Handy–Bessis bounds for the well x⁸ + 0.5x⁵

A particle on the whole line has H = ½p² + V, with V = x⁸ + 0.5x⁵ and ħ = m = 1. Bound the lowest level, E₀.

Bounds, including derived ones, are rounded outwards (lower ones down, upper ones up). Widths come from the printed numbers.

The lowest state has no node, so μₜ = ∫xᵗψ dx are the moments of a positive measure. For a test function h, (H − E)h = R with
  R = −0.5h″ + (x⁸ + 0.5x⁵ − E)h.
At E = E₀, ∫Rψ dx = 0. Taking h = xᵗ gives
  μₜ₊₈ + 0.5μₜ₊₅ − Eμₜ − 0.5t(t − 1)μₜ₋₂ = 0
With μ₀ = 1, in terms of E, μ₁, μ₂, μ₃, μ₅, μ₆ and μ₇,
  μ₈ = E − 0.5μ₅
  μ₉ = Eμ₁ − 0.5μ₆
  μ₁₀ = 1 + Eμ₂ − 0.5μ₇
  μ₁₁ = −0.5E + 3μ₁ + Eμ₃ + 0.25μ₅

Their Hankel matrix must be positive. For instance,
  μ₆μ₈ − μ₇² = Eμ₆ − 0.5μ₅μ₆ − μ₇² ≥ 0
  μ₈μ₁₀ − μ₉² = E + E²μ₂ − 0.5μ₅ − 0.5Eμ₇ − E²μ₁² + Eμ₁μ₆ − 0.5Eμ₂μ₅ + 0.25μ₅μ₇ − 0.25μ₆² ≥ 0
Where that fails, some h has R > 0, which the integral above forbids at E₀. At E = 0.4,
  h = x⁴ + 0.5x³ − 7x² − 2x + 13.3
  h″ = 12x² + 3x − 14
  R = x¹² + 0.5x¹¹ − 7x¹⁰ − 1.5x⁹ + 13.55x⁸ − 3.5x⁷ − x⁶ + 6.65x⁵ − 0.4x⁴ − 0.2x³ − 3.2x² − 0.7x + 1.68
R is positive, with minimum 0.15 at x ≈ −0.772. As h > 0 too, the local energy E + R/h exceeds E, and E₀ > 0.4 (Barta).
At E = 0.9,
  h = x⁶ − 13x⁴ − x³ + 55x² + 4x − 62
  h″ = 30x⁴ − 156x² − 6x + 110
  R = x¹⁴ − 13x¹² − 0.5x¹¹ + 55x¹⁰ − 2.5x⁹ − 62.5x⁸ + 27.5x⁷ + 1.1x⁶ − 31x⁵ − 3.3x⁴ + 0.9x³ + 28.5x² − 0.6x + 0.8
R is positive, with minimum 0.33 at x ≈ 1.06. Here h changes sign at x ≈ −1.39 and 1.27. Kept only where h < 0, so that hR < 0, the test function is a trial state of energy below E, so E₀ < 0.9.
At E = 0.76,
  h = x⁸ + 0.5x⁷ − 5x⁶ − 2x⁵ − 5x⁴ − 0.5x³ + 63x² + 5.2x − 84.8
  h″ = 56x⁶ + 21x⁵ − 150x⁴ − 40x³ − 60x² − 3x + 126
  R = x¹⁶ + 0.5x¹⁵ − 5x¹⁴ − 1.5x¹³ − 4.75x¹² − 3x¹¹ + 62x¹⁰ + 2.7x⁹ − 85.81x⁸ + 31.12x⁷ − 21.6x⁶ − 51.38x⁵ + 78.8x⁴ + 20.38x³ − 17.88x² − 2.452x + 1.448
R is positive, with minimum 0.13 at x ≈ 0.327. Here h changes sign at x ≈ −1.48 and 1.51, so E₀ < 0.76.
The table has the best bounds found as more moments are used, each with an exactly checked h. Diagonalization guides the search for E. The interval's width is relative to the first excitation energy, E₁ − E₀ ≈ 2.01.

moments up to | matrix size | E₀ | width | seconds
x⁸ | 5 | ≥ −0.1 | — | 0.02
x¹⁰ | 6 | ≥ −0.1 | — | 0.02
x¹² | 7 | ≥ 0.49 | — | 0.03
x¹⁴ | 8 | [0.63, 0.88] | 0.12 | 0.04
x¹⁶ | 9 | [0.64, 0.742] | 0.051 | 0.05
x²⁰ | 11 | [0.685, 0.712] | 0.013 | 0.07
x²⁴ | 13 | [0.6894, 0.6952] | 0.0029 | 0.1
x²⁸ | 15 | [0.69397, 0.6950] | 5.1×10⁻⁴ | 0.2
x³² | 17 | [0.69406, 0.694221] | 8.0×10⁻⁵ | 0.2
x⁴⁰ | 21 | [0.6941764, 0.6941797] | 1.6×10⁻⁶ | 0.4

Any positive factor may multiply both the measure and the test function, which changes the recursion. With moments up to x¹⁴, and factors scaled to the diagonalized state's size:

factor | E₀ | width
exp(−0.4x²) | [0.61, 0.93] | 0.16
exp(−x²) | [0.50, 0.79] | 0.14
exp(−3x²) | [0.51, 1.09] | 0.29
exp(−0.3x⁴) | [0.52, 0.78] | 0.13
exp(−x⁴) | [−144.6, 0.83] | 72
exp(−2x⁴) | ≤ 1.09 | —

None of these factors narrows the interval.

Let E* be the lowest level for V = x⁸ + 0.25x⁵. With test functions h,
  R = −0.5h″ + (x⁸ + 0.25x⁵ − E)h
  μₜ₊₈ + 0.25μₜ₊₅ − Eμₜ − 0.5t(t − 1)μₜ₋₂ = 0
  μ₈ = E − 0.25μ₅
  μ₉ = Eμ₁ − 0.25μ₆
  μ₁₀ = 1 + Eμ₂ − 0.25μ₇
At E = 0.63,
  h = x⁶ + 2x⁴ + x³ − 26x² − 2.3x + 40.3
  h″ = 30x⁴ + 24x² + 6x − 52
  R = x¹⁴ + 2x¹² + 1.25x¹¹ − 26x¹⁰ − 1.8x⁹ + 40.55x⁸ − 6.5x⁷ − 1.205x⁶ + 10.075x⁵ − 16.26x⁴ − 0.63x³ + 4.38x² − 1.551x + 0.611
R is positive, with minimum 0.061 at x ≈ 0.631. Also h > 0, so E* > 0.63.
At E = 0.9,
  h = x⁶ − 13x⁴ + 54x² + 2x − 60.6
  h″ = 30x⁴ − 156x² + 108
  R = x¹⁴ − 13x¹² + 0.25x¹¹ + 54x¹⁰ − 1.25x⁹ − 60.6x⁸ + 13.5x⁷ − 0.4x⁶ − 15.15x⁵ − 3.3x⁴ + 29.4x² − 1.8x + 0.54
R is positive, with minimum 0.51 at x ≈ 0.0306. Here h changes sign at x ≈ −1.40 and 1.28, so E* < 0.9.
Moments up to x⁴⁰ put E* in [0.7016112, 0.7016140], and E* − E₀ in [0.0074315, 0.0074376].